First hole band in a continuum model of MoSe₂/WS₂ at 1°

Take a moiré period of 7.5 nm and a mass of 0.6 mₑ, rounded so that a wave p = (h, j), in reciprocal vectors 60° apart, costs 59|p|² = 59(h² + hj + j²) meV. Summing over g = (1, 0), (−1, 1), (0, −1), and with illustrative couplings, one valley's holes see −30 Σ cos(g·r + 55°). K is (1/3, 1/3). With bands E₁(k) ≤ E₂(k) ≤ …, bound the first one's width W and the gap Δ = min E₂ − max E₁.

Bounds not marked as approximate are rounded outwards (lower ones down, upper ones up), scaled squared distances up and margins down. Percentages and bounds on W and Δ come from the printed numbers.

The potential is at least −51.7, so H ≥ 59|p|² − 51.7. Using that on the waves beyond a cutoff, in the Schur complement, gives a lower matrix to set against Ritz's. At Γ and ±K, combine each wave with its turns by 120°, which takes (1, 0) to (−1, 1), and by 240°, weighted by 1, ωᵐ and ω²ᵐ, with ω = exp(2πi/3). H conserves this rotation index m, and the waves with |p|² ≤ 1/3 give these small matrices:

k | m | diagonal entry | lowest level ≤ | with more waves
Γ | 0 | 0 | 0 | [−14.2, −14.1]
Γ | 1 | – | – | [41.3, 41.4]
Γ | 2 | – | – | [41.3, 41.4]
K | 0 | 59/3 − 30 cos 55° ≈ 2.46 | 2.5 | [−4.0, −3.9]
K | 1 | 59/3 − 30 cos 175° ≈ 49.55 | 49.6 | [29.7, 29.8]
K | 2 | 59/3 − 30 cos 295° ≈ 6.99 | 7.0 | [2.3, 2.4]

Time reversal gives −K the levels of K, with m = 1 and 2 exchanged. In the whole zone |k| ≤ 1/√3, and one lower matrix serves for all levels below 30 if the omitted waves lie higher:

waves | omitted waves at least | upper − lower for E₁ and E₂ at the corners
13 | 59(√4 − 1/√3)² − 51.7 ≈ 68 | up to about 6.0
19 | 59(√7 − 1/√3)² − 51.7 ≈ 201 | up to about 0.095
37 | 59(√12 − 1/√3)² − 51.7 ≈ 440 | up to about 0.00030

The symmetry k → −k, the rotations and a mirror with complex conjugation leave 1/12 of the zone, a triangle with corners Γ = (0, 0), M = (1/2, 0) and K = (1/3, 1/3). Cut it into cells, and let μ ≤ E₁ be the lower matrix's least eigenvalue. For any point c, μ − 59|k − c|² is concave in k, so its least value at the corners bounds the whole cell. With rounded entries, four triangles give E₁ ≥ −14.3:

corners | μ there | c | 59 × squared distance to c | least difference
Γ, (1/4, 0), (1/12, 1/12) | −14.2, −11.4, −13.2 | (0.03, 0) | 0.1, 2.9, 0.9 | −14.3
(1/12, 1/12), (1/4, 0), (1/6, 1/6) | −13.2, −11.4, −10.5 | (1/12, 1/12) | 0, 1.3, 1.3 | −13.2
(1/6, 1/6), M, K | −10.5, −6.4, −4.0 | (0.19, 0.15) | 0.1, 4.3, 4.8 | −10.7
(1/4, 0), M, (1/6, 1/6) | −11.4, −6.4, −10.5 | (0.24, 0.02) | 0.1, 3.8, 1.0 | −11.5

From above, freeze each cell's lowest state at its centre. Its energy is convex in k, so the corners prove E₁ ≤ −1.8:

corners | frozen state's energy there
Γ, M, (1/6, 1/6) | −12.9, −2.2, −10.2
(1/6, 1/6), (1/3, 1/12), (1/4, 1/4) | −10.1, −7.8, −6.2
(1/4, 1/4), (1/3, 1/12), K | −6.3, −7.4, −1.8
(1/3, 1/12), M, K | −7.0, −5.6, −1.9

E₂ is bounded from below like E₁, after adding to the lower matrix a large multiple of the projector on the centre's lowest state, which has rank one. Conversely, E₁ ≤ −14.13653 at Γ, E₁ ≥ −3.92478 at K and E₂ ≤ 2.32098 at K, so Δ ≤ 6.24576 and W ≥ 10.21175. The slack is the distance to that, as a share of it. Now bisect the worst cell repeatedly, each half keeping its parent's bound if that is better. Here the corner values and distances aren't rounded.

triangles, at most | min E₁ ≥ | max E₁ ≤ | min E₂ ≥ | W ≤ | slack | time
4 | −14.2 | −1.8 | 0.8 | 12.4 | 21% | 90 ms
16 | −14.14 | −3.73 | 2.24 | 10.41 | 1.9% | 0.3 s
64 | −14.13656 | −3.92454 | 2.32092 | 10.21202 | 0.0026% | 1.1 s

So 10.21175 ≤ W ≤ 10.21202 and 6.24546 ≤ Δ ≤ 6.24576 meV. The band is isolated, with Δ/W ≥ 0.61, and has m = 0, 0 and 0 at Γ, K and −K.

As the amplitude varies from its 30 meV, these are the lowest state's m and the least margin by which it lies below the next:

amplitude | Γ | K | −K
2 | 0, by 57 | 0, by 0.31 | 0, by 0.31
6 | 0, by 53 | 0, by 0.99 | 0, by 0.99
20 | 0, by 45 | 0, by 3.8 | 0, by 3.8
60 | 0, by 37 | 0, by 14 | 0, by 14